Certifying the spin gap of a C₁₀H₁₀ cation with one triangle in the Pariser–Parr–Pople model

The neutral parent is C₁₀H₁₀, with the SMILES C=CC=CC1=C(C=C)C1=C. Its 10 carbons, numbered in that order, have one π orbital each, and the 10 bonds are 1–2–…–8, 9–10, 5–9 and 6–9. The Hamiltonian is H = −t Σ hᵢⱼ + U Σ nᵢ↑nᵢ↓ + Σ Vᵢⱼ(nᵢ − 1)(nⱼ − 1), where hᵢⱼ = Σσ (c†ᵢσ cⱼσ + h.c.) hops along a bond. Here t = 2.4 eV and U = 11.13 eV. The geometry is idealized as flat, with bonds of 1.4 Å, regular rings, radial bonds from the rings and 120° angles in the chains; 1–2–3–4, 2–3–4–5, 3–4–5–6 and 5–6–7–8 are trans. The last sum has each pair of atoms once. At r Å apart, Vᵢⱼ is the Mataga–Nishimoto form U/(1 + Ur/14.4) rounded to 0.01 eV, which at the shortest distances gives 5.35 eV at 1.40 Å, 3.87 eV at 2.425 Å and 3.60 eV at 2.705 Å.

For nine π electrons in this finite lattice model, E(S) is the lowest energy with total spin S. Which spin lies lowest, and by how much?

Bounds are rounded outwards (lower ones down, upper ones up). Gaps and percentages come from the rounded numbers.

The Hückel levels are −5.921, −3.912, −2.708, −1.853, −0.511, 0.826, 2.056, 3.350, 4.143 and 4.529 eV, so nine free electrons leave an open shell, with one in the orbital at −0.511 eV. Atom by atom, the frontier orbital is (0.33, 0.07, −0.31, −0.14, 0.29, 0.34, −0.08, −0.35, −0.14, −0.65) at −0.511 eV. The table has the first four of the five possible spins.

S | multiplets | free electrons | E(S) ≤ (Lanczos vector)
1/2 | 27,720 | −29.30 | −20.518
3/2 | 19,800 | −26.62 | −18.788
5/2 | 4,950 | −21.86 | −15.987
7/2 | 440 | −14.59 | −11.503

The trial states suggest Δ = E(3/2) − E(1/2) ≈ 1.730 eV, but a positive lower bound on Δ needs a lower bound on E(3/2) above −20.518 eV. We minimize ⟨H⟩ over moments for which ⟨A†B⟩ is a positive semidefinite matrix, and verify the dual solution in interval arithmetic. The sector enters as ⟨A†Z⟩ = 0 for Z = Σnᵢ − 9 and the total Sᶻ − S and S⁺, which annihilate a multiplet's top state. Rung 0 draws A and B from 1, cᵢσ, nᵢ, nᵢ↑nᵢ↓, cᵢ↑cᵢ↓ and the spins Sᵢ, and each later rung adds a family, all together with adjoints, spin-rotated images and i ↔ j.

rung | added | moments | seconds | E(1/2) ≥ | E(3/2) ≥ | Δ ≥ | Δ ≤
0 | – | 615 and 615 | 1 | −30.312 | −27.688 | −7.170 | 11.524
1 | nᵢ↓cᵢ↑ on the 10 atoms | 885 and 885 | 1.8 | −23.597 | −22.001 | −1.483 | 4.809
2 | c†ᵢσ cⱼσ′ and cᵢσ cⱼσ′ on the 10 bonds | 2341 and 2341 | 22 | −21.749 | −19.884 | 0.634 | 2.961
3 | Sᶻᵢcⱼ↑ + S⁻ᵢcⱼ↓ on the 10 bonds | 3237 and 3237 | 37 | −21.354 | −19.618 | 0.900 | 2.566

Rung 2 is the first to prove Δ > 0, and the last bracket is 96% as wide as the expected gap. For the other spins, rung 1 without the condition on S⁺ gives E(S) ≥ −18.722 eV for all S ≥ 5/2. So the ground state is a doublet, and these bounds put every other spin at least 0.900 eV higher. The differences of each rung's two lower bounds, 1.596, 1.865 and 1.736 eV from rung 1 on, are only estimates. At rung 1, a rotation-invariant mixture with only ⟨S²⟩ ≥ 15/4 has 470 moments and gives E(3/2) ≥ −23.788 eV, a loss of 1.787 eV. Keeping Sᶻ = 3/2 but dropping the condition on S⁺ gives −22.001 eV, with no loss at these digits.

Some uncertified moments at rung 3, beside the trial states', are:

moment | S = 1/2, optimum | S = 1/2, trial | S = 3/2, optimum | S = 3/2, trial
⟨Sᶻ₁⟩ | 0.071 | 0.046 | 0.307 | 0.376
⟨Sᶻ₂⟩ | −0.002 | −0.019 | 0.072 | 0.066
⟨Sᶻ₃⟩ | 0.045 | 0.047 | 0.126 | 0.130
⟨Sᶻ₄⟩ | 0.011 | −0.022 | 0.185 | 0.260
⟨Sᶻ₅⟩ | 0.033 | 0.039 | 0.103 | 0.078
⟨Sᶻ₆⟩ | 0.061 | 0.066 | 0.116 | 0.124
⟨Sᶻ₇⟩ | −0.013 | −0.028 | 0.015 | −0.049
⟨Sᶻ₈⟩ | 0.072 | 0.067 | 0.190 | 0.126
⟨h₁₂⟩ | 1.411 | 1.527 | 0.965 | 0.839
⟨h₂₃⟩ | 1.010 | 0.875 | 1.206 | 1.332
⟨h₃₄⟩ | 1.262 | 1.393 | 0.975 | 0.814
⟨h₄₅⟩ | 1.054 | 0.948 | 0.969 | 0.928
⟨h₅₆⟩ | 0.987 | 1.045 | 0.763 | 0.893
⟨h₅₉⟩ | 0.854 | 0.955 | 1.039 | 1.056
⟨h₆₇⟩ | 0.935 | 0.837 | 1.015 | 0.874
⟨h₆₉⟩ | 0.950 | 1.020 | 0.976 | 1.035
electrons per orbital at −2.708 | 1.856 | 1.869 | 1.767 | 1.843
electrons per orbital at −1.853 | 1.778 | 1.797 | 1.117 | 1.032
electrons per orbital at −0.511 | 0.988 | 0.998 | 0.991 | 1.000
electrons per orbital at 0.826 | 0.222 | 0.152 | 0.909 | 0.886
electrons per orbital at 2.056 | 0.129 | 0.147 | 0.214 | 0.203

For the plain Hubbard model on the same graph, in units of t, the first rungs give these lower bounds on Δ.

model | E(1/2) ≤ | E(3/2) ≤ | difference | rung 1 | rung 2
Hubbard, U = 1t | −10.414 | −9.502 | 0.912 | 0.742 | 0.811
Hubbard, U = 2t | −8.986 | −8.228 | 0.758 | 0.275 | 0.496
Hubbard, U = 4t | −7.037 | −6.498 | 0.539 | −0.407 | 0.013